The order of the low levels of He₃H⁵⁺ (line with spacings R, 3R/2 and R, R = 1.25 bohr)

Two electrons move in the continuum around fixed nuclei: He(1), He(2), H and He(3) lie on a line in that order, with spacings R, 3R/2 and R, where R = 1.25. In atomic units Ĥ = h₁ + h₂ + 1/r₁₂, with h = −∇²/2 − 2/r_He(1) − 2/r_He(2) − 1/r_H − 2/r_He(3). Energies omit the nuclear repulsion, 2/1.25 + 4/1.25 + 2/1.875 + 2/3.125 + 4/3.125 + 4/4.375 ≈ 8.701. The point group is C∞v, of whose rotations about the z axis only multiples of 45° are used to sort the states. Levels are numbered 1¹Σ⁺, 2¹Σ⁺, … in each sector. How much of their order can be proved?

Bounds are rounded outwards (lower ones down, upper ones up). Gaps come from the printed numbers.

The states of h below −1.44 are counted by the eigenvalues above 1 of its Birman–Schwinger kernel. Expanding that in 1540 Sturmians, with a bound on the rest, shows that eigenvalue number 19 is at most 0.996, so there are only 18: 8×σ + 4×π + δ. Gaussian orbitals |i⟩ approximate those, and 3×σ + 2×π more allow for correlation. Bounds on their residuals prove h ≥ Σ eᵢ|i⟩⟨i| − 1.44(1 − P), where P projects on all 25. These are the main ones used below, with their radius about the centre of charge, their mean inverse distance from each kind of centre (which shows where they sit) and their e:

orbital | √⟨r²⟩ | ⟨1/r_He(1)⟩ | ⟨1/r_He(2)⟩ | ⟨1/r_H⟩ | ⟨1/r_He(3)⟩ | e
1σ | 1.49 | 1.28 | 1.74 | 0.46 | 0.29 | −4.974
2σ | 2.12 | 0.36 | 0.42 | 1.03 | 1.65 | −4.052
3σ | 1.92 | 1.49 | 1.15 | 0.48 | 0.48 | −3.768
4σ | 1.83 | 0.46 | 0.71 | 1.10 | 0.91 | −2.869

Without repulsion a configuration has its bare energy, the sum of its e. A state with an electron outside P is only known to lie above −4.974 − 1.44 = −6.414, a ceiling on every bound from these orbitals. Bazley's projection restores part of the repulsion: by Cauchy–Schwarz, 1/r₁₂ is at least the operator that is (Q r₁₂ Q)⁻¹ on a set Q of configurations and 0 elsewhere, so that replacement lowers every level. Here Q holds all 625 products, and the true Ĥ in the same space gives upper bounds (32 s). Each gap is relative to the level's distance below the one-electron ion at −4.967.

level | leading configuration (uncertified) | its bare energy | lower | upper | gap
1¹Σ⁺ | (1σ)² 89% | −4.974 − 4.974 = −9.948 | −8.949 | −8.864 | 2.2%
1³Σ⁺ | 1σ 2σ 96% | −4.974 − 4.052 = −9.026 | −8.698 | −8.682 | 0.43%
2¹Σ⁺ | 1σ 2σ 88% | −4.974 − 4.052 = −9.026 | −8.682 | −8.658 | 0.65%
2³Σ⁺ | 1σ 3σ 95% | −4.974 − 3.768 = −8.742 | −8.110 | −8.066 | 1.4%
3¹Σ⁺ | 1σ 3σ 70% | −4.974 − 3.768 = −8.742 | −7.784 | −7.668 | 4.3%
4¹Σ⁺ | 2σ 3σ 57% | −4.052 − 3.768 = −7.820 | −7.549 | −7.525 | 0.94%
3³Σ⁺ | 2σ 3σ 98% | −4.052 − 3.768 = −7.820 | −7.506 | −7.487 | 0.75%
4³Σ⁺ | 1σ 4σ 96% | −4.974 − 2.869 = −7.843 | −7.386 | −7.357 | 1.2%
5¹Σ⁺ | 1σ 4σ 67% | −4.974 − 2.869 = −7.843 | −7.273 | −7.179 | 4.2%

The same calculation puts every other level at −7.095 or above, so exactly 5·1 + 4·3 = 17 states lie lower, counting each level's spin and spatial degeneracy. The proved order is 1¹Σ⁺ < {1³Σ⁺, 2¹Σ⁺} < 2³Σ⁺ < 3¹Σ⁺ < 4¹Σ⁺ < 3³Σ⁺ < 4³Σ⁺ < 5¹Σ⁺, with overlapping enclosures in braces. Repulsion puts 3³Σ⁺ below 5¹Σ⁺, although 2σ 3σ starts 0.023 above 1σ 4σ.

Separate Temple–Lehmann bounds with correlated Gaussians narrow 1¹Σ⁺ to [−8.87492, −8.87384] and 1³Σ⁺ to [−8.683243, −8.682973]. That sharpens the order to 1¹Σ⁺ < 1³Σ⁺ < 2¹Σ⁺ < 2³Σ⁺ < 3¹Σ⁺ < 4¹Σ⁺ < 3³Σ⁺ < 4³Σ⁺ < 5¹Σ⁺.

Where one configuration makes up at least half of both a triplet and a singlet of the same symmetry, the best of these enclosures test Hund's rule. The means are those of the pure configuration in each spin:

configuration | levels | ⟨r₁₂⟩ | ⟨1/r₁₂⟩ | singlet − triplet | lower level
1σ 2σ | 1³Σ⁺, 2¹Σ⁺ | 3.18, 3.10 | 0.354, 0.403 | [0.000973, 0.025243] | triplet
1σ 3σ | 2³Σ⁺, 3¹Σ⁺ | 1.81, 1.32 | 0.668, 1.20 | [0.282, 0.442] | triplet
2σ 3σ | 3³Σ⁺, 4¹Σ⁺ | 3.53, 2.82 | 0.325, 0.580 | [−0.062, −0.019] | singlet
1σ 4σ | 4³Σ⁺, 5¹Σ⁺ | 2.53, 2.48 | 0.481, 0.597 | [0.084, 0.207] | triplet